Slowest relaxation of a stirred mixture of 3 species

N particles react by
2A ⇌ A + C, k = 9 forward, 3 back
A + B ⇌ 2B, k = 2 forward, 2 back
A + B ⇌ B + C, k = 3 forward, 1 back
2B ⇌ 2C, k = 27 forward, 3 back
at rates k·nn′/N, or k·n(n − 1)/N for like reactants. Bound the master equation's least nonzero decay rate Δ, over all compositions, as N → ∞.

All bounds are rounded outwards (lower ones down, upper ones up). The percentage width comes from the printed bounds.

Write dp/dt = −Hp/N. Detailed balance holds at A:B:C = 1:1:3, so H is similar to a sum of positive terms hᵢⱼ, one for each pair of particles. Two particles: H = [[18,−3], [−18,3]] on AA,AC; H = [[5,−4,−1,0], [−2,58,0,−6], [−3,0,1,0], [0,−54,0,6]] on AB,BB,BC,CC. So a pair term has norm at most 63.747.

Upper bounds. The fractions obey a′ = −9a² − 5ab + 3ac + 2b² + bc, b′ = 2ab − 56b² + 6c², c′ = 9a² + 3ab − 3ac + 54b² − bc − 6c². Near an equilibrium, linear observables are eigenfunctions up to an error of order 1/√N, so each nonzero eigenvalue x of the linearized dynamics is at least Δ. Its matrix is minus the Jacobian. For example, by composition A:B:C,
1:1:3 has [[14,−2,−4], [−2,110,−36], [−12,−108,40]]/5, x(5x² − 164x + 512) = 0, so Δ ≤ (82 − 2√1041)/5 ≤ 3.495.

Lower bounds. H² sums products of pair terms that coincide (≥ 0), share one particle (T) or are disjoint (R ≥ 0). If T + tR ≥ κH for n particles and some fixed t, averaging over the n-subsets of N particles gives T + tR(n − 3)/(N − 3) ≥ κH(N − 2)/(n − 2). For large N the left side is at most H², so Δ ≥ κ/(n − 2). For n = 3, κ is the least generalized eigenvalue away from the zero mode. On the class of connected states on which H acts:
AAA,AAB,AAC,ABB,ABC,ACC,BBB,BBC,BCC,CCC: H = [[54,0,−6,0,0,0,0,0,0,0], [0,28,0,−4,−4,0,0,0,0,0], [−54,0,24,0,0,−6,0,0,0,0], [0,−4,0,68,0,−6,−12,−2,0,0], [0,−24,0,0,9,0,0,−4,−2,0], [0,0,−18,−54,0,12,0,0,0,0], [0,0,0,−4,0,0,174,0,−6,0], [0,0,0,−6,−2,0,0,60,0,−18], [0,0,0,0,−3,0,−162,0,8,0], [0,0,0,0,0,0,0,−54,0,18]], T = [[2106,0,−342,0,0,36,0,0,0,0], [0,446,0,−132,−79,0,48,24,8,0], [−3078,0,504,324,0,−90,0,0,0,0], [0,−132,108,1256,18,−96,−2148,−244,48,36], [0,−474,0,108,88,0,324,−24,−22,0], [972,0,−270,−864,0,90,648,108,0,0], [0,16,0,−716,18,24,20208,4,−708,0], [0,72,0,−732,−12,36,36,888,0,−252], [0,72,0,432,−33,0,−19116,0,674,0], [0,0,0,324,0,0,0,−756,0,216]], κ = −18.21
That proves nothing.

Lower bounds on Δ as n grows. Knabe's version uses only the n-particle gap ε and the pair term's norm, and the other columns are κ/(n − 2):
n | largest matrix | gap ε of H ≥ | Knabe (ε − 63.747)/(n − 2) | t = 0 | t = 1 | t = 100 | seconds
3 | 10 | 1.177 | none | fails (≈ −18) | fails (≈ −18) | fails (≈ −18) | 0.01
4 | 15 | 3.106 | none | fails (≈ −7.2) | fails (≈ −6.9) | fails (≈ −3.9) | 0.01
5 | 21 | 5.392 | none | fails (≈ −3.9) | fails (≈ −3.1) | 2.88 | 0.02
7 | 36 | 11.52 | none | fails (≈ −1.3) | fails (≈ −0.017) | 3.34 | 0.02
10 | 66 | 22.62 | none | 0.185 | 1.32 | 3.422 | 0.03
15 | 136 | 39.46 | none | 0.871 | 2.03 | 3.456 | 0.09
25 | 351 | 74.42 | 0.464 | 1.04 | 2.60 | 3.474 | 0.7

So 3.474 ≤ Δ ≤ 3.495, a width of 0.60% of the upper bound. A worst state (uncertified) at n = 25, t = 100 has mean composition 22:20:58%, against 20:20:60% for the best equilibrium above.